A rotor, row by row in Fourier space

(a) A particle on a ring has H = p² + V on 2π-periodic functions, with p = −i d/dθ and V = −4 cos θ − cos 3θ. Enclose its lowest energy E₀.
(b) As in (a), with H = (p − 1/4)² + V.

Bounds are rounded outwards (lower ones down, upper ones up). Gaps and percentages come from the rounded numbers as printed.

(a) On e^(inθ), H has the diagonal dₙ = n², with −2 at distance 1 and −1/2 at distance 3. For weights wₙ > 0, 2|ab| ≤ ta² + b²/t with t = wₘ/wₙ on each link shows that H ≥ E if (dₙ − E)wₙ ≥ Σ|Hₙₘ|wₘ, summed over m ≠ n, in every row. Start from w = 1 and raise the weights to the least integers that work.

For E = −10/3 the weights are 2, 3, 6, 8, 6, 3, 2 at n = −3, …, 3, and by symmetry half the rows suffice:
  n = 0: (10/3)·8 = 80/3 ≥ 2(6 + 6) + (1/2)(2 + 2) = 26
  n = 1: (13/3)·6 = 26 ≥ 2(8 + 3) + (1/2)(3 + 1) = 24
  n = 2: (22/3)·3 = 22 ≥ 2(6 + 2) + (1/2)(6 + 1) = 39/2
  n = 3: (37/3)·2 = 74/3 ≥ 2(3 + 1) + (1/2)(8 + 1) = 25/2
Further out w = 1, the left side is at least 58/3 and the right at most 19/2. So E₀ ≥ −10/3 > −3.334.

For E = −47/16 the weights are 3, 8, 19, 27, 19, 8, 3 at n = −3, …, 3, and by symmetry half the rows suffice:
  n = 0: (47/16)·27 = 1269/16 ≥ 2(19 + 19) + (1/2)(3 + 3) = 79
  n = 1: (63/16)·19 = 1197/16 ≥ 2(27 + 8) + (1/2)(8 + 1) = 149/2
  n = 2: (111/16)·8 = 111/2 ≥ 2(19 + 3) + (1/2)(19 + 1) = 54
  n = 3: (191/16)·3 = 573/16 ≥ 2(8 + 1) + (1/2)(27 + 1) = 32
Further out w = 1, the left side is at least 303/16 and the right at most 18. So E₀ ≥ −47/16 > −2.938.

The amplitudes 1, 3, 7, 10, 7, 3, 1 from n = −3 give E₀ ≤ [9 + 36 + 49 + 49 + 36 + 9 − 4(3 + 21 + 70 + 70 + 21 + 3) − (10 + 21 + 21 + 10)]/(1 + 9 + 49 + 100 + 49 + 9 + 1) = −313/109 < −2.871.

So −2.938 ≤ E₀ ≤ −2.871, a gap of 3.2% of the zero-point energy (2.11). Numerically (uncertified) E₀ ≈ −2.8898. On the same scale the lower bounds −3.334 and −2.938 miss it by 21% and 2.3%, and the upper by 0.89%.

(b) On e^(inθ), H has the diagonal dₙ = (n − 1/4)², with −2 at distance 1 and −1/2 at distance 3.

For E = −10/3 the weights are 2, 5, 7, 6, 3, 2 at n = −2, …, 3:
  n = −2: (403/48)·2 = 403/24 ≥ 2(1 + 5) + (1/2)(1 + 6) = 31/2
  n = −1: (235/48)·5 = 1175/48 ≥ 2(2 + 7) + (1/2)(1 + 3) = 20
  n = 0: (163/48)·7 = 1141/48 ≥ 2(5 + 6) + (1/2)(1 + 2) = 47/2
  n = 1: (187/48)·6 = 187/8 ≥ 2(7 + 3) + (1/2)(2 + 1) = 43/2
  n = 2: (307/48)·3 = 307/16 ≥ 2(6 + 2) + (1/2)(5 + 1) = 19
  n = 3: (523/48)·2 = 523/24 ≥ 2(3 + 1) + (1/2)(7 + 1) = 12
Further out w = 1, the left side is at least 667/48 and the right at most 10. So E₀ ≥ −10/3 > −3.334.

For E = −47/16 the weights are 2, 4, 10, 26, 43, 36, 17, 6, 2 at n = −4, …, 4:
  n = −4: 21·2 = 42 ≥ 2(1 + 4) + (1/2)(1 + 26) = 47/2
  n = −3: (27/2)·4 = 54 ≥ 2(2 + 10) + (1/2)(1 + 43) = 46
  n = −2: 8·10 = 80 ≥ 2(4 + 26) + (1/2)(1 + 36) = 157/2
  n = −1: (9/2)·26 = 117 ≥ 2(10 + 43) + (1/2)(2 + 17) = 231/2
  n = 0: 3·43 = 129 ≥ 2(26 + 36) + (1/2)(4 + 6) = 129
  n = 1: (7/2)·36 = 126 ≥ 2(43 + 17) + (1/2)(10 + 2) = 126
  n = 2: 6·17 = 102 ≥ 2(36 + 6) + (1/2)(26 + 1) = 195/2
  n = 3: (21/2)·6 = 63 ≥ 2(17 + 2) + (1/2)(43 + 1) = 60
  n = 4: 17·2 = 34 ≥ 2(6 + 1) + (1/2)(36 + 1) = 65/2
Further out w = 1, the left side is at least 51/2 and the right at most 15. So E₀ ≥ −47/16 > −2.938.

The amplitudes 1, 3, 8, 13, 11, 5, 2, 1 from n = −3 give E₀ ≤ [169/16 + 729/16 + 100 + 169/16 + 1089/16 + 1225/16 + 121/4 + 225/16 − 4(3 + 24 + 104 + 143 + 55 + 10 + 2) − (13 + 33 + 40 + 26 + 11)]/(1 + 9 + 64 + 169 + 121 + 25 + 4 + 1) = −9051/3152 < −2.871.

So −2.938 ≤ E₀ ≤ −2.871, a gap of 3.2% of the zero-point energy (2.11). Numerically (uncertified) E₀ ≈ −2.8897. On the same scale the lower bounds −3.334 and −2.938 miss it by 21% and 2.3%, and the upper by 0.89%.